Anticommutation bounds for the Kitaev model in a field on an 11-site fragment of the face-centred cubic lattice

With Pauli matrices X, Y, Z on 11 sites, H is the sum of
XᵢXⱼ on i–j = 2–3, 4–6, 5–8, 7–9, 10–11
2YᵢYⱼ on i–j = 1–2, 3–5, 4–7, 8–11, 9–10
ZᵢZⱼ on i–j = 1–3, 6–7, 8–10
−Zᵢ on every site
Bound its lowest eigenvalue E₀.

Bounds, including those on the stars' eigenvalues, are rounded outwards (lower ones down, upper ones up). Percentages come from the printed bounds.

The 24 terms alone give E₀ ≥ −19×1 − 5×2 = −29. If strings P anticommute in pairs, (Σ cP)² = Σ c². Split H into such groups, and add up their minima:
  X₂X₃ + 2Y₁Y₂ + Z₁Z₃ ≥ −√6
  X₄X₆ + 2Y₄Y₇ + Z₆Z₇ ≥ −√6
  X₅X₈ + 2Y₃Y₅ − Z₅ ≥ −√6
  X₇X₉ + 2Y₉Y₁₀ − Z₉ ≥ −√6
  X₁₀X₁₁ + 2Y₈Y₁₁ − Z₁₁ ≥ −√6
  the 9 terms left, one by one, ≥ −9
So E₀ ≥ −5×√6 − 9×1 ≥ −21.248.

Halving some terms between two groups does better:
  0.5X₂X₃ + Y₁Y₂ + Z₁Z₃ ≥ −1.5
  0.5X₂X₃ + Y₁Y₂ − Z₂ ≥ −1.5
  0.5X₄X₆ + Y₄Y₇ + Z₆Z₇ ≥ −1.5
  0.5X₄X₆ + Y₄Y₇ − Z₄ ≥ −1.5
  0.5X₅X₈ + Y₃Y₅ − Z₅ ≥ −1.5
  0.5X₅X₈ + Y₈Y₁₁ − Z₈ ≥ −1.5
  0.5X₇X₉ + Y₉Y₁₀ − Z₉ ≥ −1.5
  0.5X₇X₉ − Z₇ ≥ −√1.25
  0.5X₁₀X₁₁ + Y₈Y₁₁ + Z₈Z₁₀ ≥ −1.5
  0.5X₁₀X₁₁ + Y₉Y₁₀ − Z₁₀ ≥ −1.5
  Y₃Y₅ − Z₃ ≥ −√2
  −Z₁ ≥ −1
  −Z₆ ≥ −1
  −Z₁₁ ≥ −1
So E₀ ≥ −9×1.5 − √1.25 − √2 − 3×1 ≥ −19.033.

Or split H into stars, each with the field on a site and half of each of its bonds. Their lowest eigenvalues are at least −1.803 for {1}, −1.5 for {2,4,5,9,11}, −1.871 for {3,7,8,10} and −1.582 for {6}, so E₀ ≥ −18.369.

From above, take a stabilizer state with Z₃ = Z₅ = Z₆ = Z₈ = Z₁₁ = +1 and Y₁Y₂ = Y₄Y₇ = Y₉Y₁₀ = −1. The other 16 terms average 0, as each anticommutes with one of these (X₂X₃ with Z₃, X₄X₆ with Z₆, X₅X₈ with Z₅, X₇X₉ with Y₄Y₇, X₁₀X₁₁ with Z₁₁, Y₃Y₅ with Z₃, Y₈Y₁₁ with Z₈, Z₁Z₃ with Y₁Y₂, …). So E₀ ≤ −3×2 − 5×1 = −11.

A Lanczos vector on 2048 states certifies E₀ ≤ −14.58916. Relative to that upper bound, the groups are 30% off, the stars 26% and the stabilizer state 25%. A moment bound minimizes ⟨H⟩ requiring only ⟨O†O⟩ ≥ 0, for O in the span of 1 and:
  the 33 single Paulis (176 moments after symmetry): E₀ ≥ −18.539, 27% off
  the 24 terms, knowing only which anticommute (Lovász): E₀ ≥ −18.175, 25% off
  the terms, with their true products (252 moments): E₀ ≥ −15.165, 3.9% off
  + all strings on a site or bond (2122 moments, 3 s): E₀ ≥ −14.621, 0.22% off
  + products of touching terms (2532 moments, 5 s): E₀ ≥ −14.604, 0.10% off

Uncertified means of each type of term:
term | Lovász | last relaxation | a ground state
XX | −0.298 | −0.320 | −0.312
YY | −0.586 | −0.760 | −0.761
ZZ | −0.763 | 0.248 | 0.282
Z | 0.776 | 0.559 | 0.569